One electron on the bare nuclei of C₂H₄FN (SMILES N/C=C\F)

The 8 nuclei of C₂H₄FN are fixed by this idealized Z-matrix, in bohr and degrees:
N1
C2 N1 2.6
C3 C2 2.5 N1 127
F4 C3 2.55 C2 122 N1 0
H5 N1 1.9 C2 114 C3 −145
H6 N1 1.95 C2 113 C3 −15
H7 C2 2.05 N1 113 H5 35
H8 C3 2.05 C2 127 N1 180
One nonrelativistic electron in ℝ³ has H = −½Δ − Σ Zᵢ/rᵢ in atomic units. We enclose the deepest levels of this ion, C₂H₄FN³¹⁺.

Bounds are rounded outwards (lower ones down, upper ones up). Percentages come from the printed numbers.

Near a nucleus Z, the other 7 attract by Φ + U₁ + U₂ + …, where the multipole Uₗ has the angular mean square (Mₗrˡ)²/(2l+1), so M₁ is the field. Its 1s level should be near e = −Z²/2 − Φ. Distances are shown rounded, but all sums use them unrounded.
N1: Φ = 6/2.6 + 6/4.56 + 9/5.42 + 1/1.9 + 1/1.95 + 1/3.89 + 1/6.47 ≈ 6.735, so e ≈ −31.235. The fields, 0.89 from C2, 0.31 from F4, 0.29 from C3, 0.28 from H5 and 3 more, combine to M₁ = 1.27; M₂ = 0.387 and M₃ = 0.224.
C2: Φ = 7/2.6 + 6/2.5 + 9/4.42 + 1/3.79 + 1/3.81 + 1/2.05 + 1/4.08 ≈ 8.389, so e ≈ −26.389. The fields, 1.0 from N1, 0.96 from C3, 0.46 from F4, 0.24 from H7 and 3 more, combine to M₁ = 1.10; M₂ = 0.607 and M₃ = 0.296.
C3: Φ = 7/4.56 + 6/2.5 + 9/2.55 + 1/6.04 + 1/4.90 + 1/3.95 + 1/2.05 ≈ 8.574, so e ≈ −26.574. The fields, 1.4 from F4, 0.96 from C2, 0.34 from N1, 0.24 from H8 and 3 more, combine to M₁ = 1.25; M₂ = 0.652 and M₃ = 0.344.
F4: Φ = 7/5.42 + 6/4.42 + 6/2.55 + 1/7.09 + 1/4.78 + 1/6.27 + 1/3.80 ≈ 5.777, so e ≈ −46.277. The fields, 0.92 from C3, 0.31 from C2, 0.24 from N1, 0.069 from H8 and 3 more, combine to M₁ = 1.48; M₂ = 0.427 and M₃ = 0.147.

Cutting space into disjoint balls and their exterior, with Neumann conditions, lowers every level. For a nucleus alone in a ball of radius d, the slopes of hydrogen's regular s and p solutions at Zd give floors, in units of Z²: F (d = 1.2) has its first two levels above −0.501×81 and −0.136×81; N (d = 0.8) has its first two levels above −0.503×49 and −0.181×49; C (d = 0.9) has its first two levels above −0.504×36 and −0.183×36; H (d = 0.6) has no level under −2.557. In F4's ball the others attract by at most Σ Z/(distance − 1.2) ≈ 7/4.22 + 6/3.22 + 6/1.35 + 1/5.89 + 1/3.58 + 1/5.07 + 1/2.60, which rounds up to 9.1. The exterior's potential is harmonic, so it is lowest on some ball's surface. For each ball, here are that attraction, the floors under its first two levels, and the floor under the potential on its surface.
ball | others | first | second | surface
N1 | 9.2 | −33.9 | −18.1 | −18.0
C2 | 12.4 | −30.6 | −19.0 | −19.1
C3 | 12.8 | −31.0 | −19.4 | −19.5
F4 | 9.1 | −49.7 | −20.2 | −16.6
H6 (the worst H) | 11.4 | −14.0 | – | −13.1
So at most 4 levels lie under ρ = −20.2, set by F4's second level, and the ground energy is at least −49.7, against −512 for the united atom.

With that count, Temple's lower bound lies about σ²/(−20.2 − e) under the energy of a trial function with variance σ². A plain 1s has σ² ≈ M₁²/Z² + 9M₂²/2Z⁴ + 45M₃²/Z⁶. The factor 1 + Σ Uₗ(1/(lZ²) + r/((l+1)Z)), over l ≤ L, cancels those multipoles and gains about 9M₁²/4Z⁴ + 15M₂²/2Z⁶ + 525M₃²/8Z⁸.
N1: σ² ≈ 1.27²/49 + 0.387²/534 + 0.224²/2614 ≈ 0.033, and with every remainder bounded it is at most 0.034, costing 0.034/11.0 = 0.0031. Polarizing gains 0.0015 + 9.5×10⁻⁶ + 5.7×10⁻⁷, and leaves σ² ≤ 0.00041, 4.8×10⁻⁵, 2.3×10⁻⁵ for L = 1, 2, 3.
C2: σ² ≈ 1.10²/36 + 0.607²/288 + 0.296²/1037 ≈ 0.035, and with every remainder bounded it is at most 0.036, costing 0.036/6.19 = 0.0058. Polarizing gains 0.0021 + 5.9×10⁻⁵ + 3.4×10⁻⁶, and leaves σ² ≤ 0.0016, 0.00018, 5.7×10⁻⁵ for L = 1, 2, 3.
C3: σ² ≈ 1.25²/36 + 0.652²/288 + 0.344²/1037 ≈ 0.045, and with every remainder bounded it is at most 0.046, costing 0.046/6.37 = 0.0072. Polarizing gains 0.0027 + 6.8×10⁻⁵ + 4.6×10⁻⁶, and leaves σ² ≤ 0.0018, 0.00025, 9.0×10⁻⁵ for L = 1, 2, 3.
F4: σ² ≈ 1.48²/81 + 0.427²/1458 + 0.147²/11810 ≈ 0.027, and with every remainder bounded it is at most 0.028, costing 0.028/26.1 = 0.0011. Polarizing gains 0.00075 + 2.6×10⁻⁶ + 3.3×10⁻⁸, and leaves σ² ≤ 0.00016, 6.8×10⁻⁶, 4.4×10⁻⁶ for L = 1, 2, 3.

Lehmann's method treats the 4 functions together: if (H−λ)(H−ρ) is negative on the span of m of them, m levels lie between λ and ρ. Terms between sites are bounded by Cauchy–Schwarz. This and Ritz's upper bounds take 0.4 s of interval arithmetic. The table has each level's enclosure without polarization, its widths before rounding as L grows, and the best enclosure.
level | near | L=0 | widths at L=1, 2, 3 | best | width/Φ
1 | F4 | [−46.2776, −46.2765] | 6×10⁻⁶, 2×10⁻⁷, 1×10⁻⁷ | [−46.2772728, −46.2772726] | 3×10⁻⁶%
2 | N1 | [−31.2376, −31.2345] | 4×10⁻⁵, 4×10⁻⁶, 2×10⁻⁶ | [−31.236065, −31.236062] | 4×10⁻⁵%
3 | C3 | [−26.5813, −26.5740] | 0.0003, 5×10⁻⁵, 3×10⁻⁵ | [−26.57688, −26.57684] | 0.0005%
4 | C2 | [−26.3948, −26.3890] | 0.0003, 4×10⁻⁵, 2×10⁻⁵ | [−26.39124, −26.39121] | 0.0004%

The C levels spread over at least 0.185, from C3 up to C2. To more digits C3's e is in [−26.5740612, −26.5740611], so level 3 lies between 0.00277 and 0.00282 below it. The balls' −49.7 was 7.4% too low.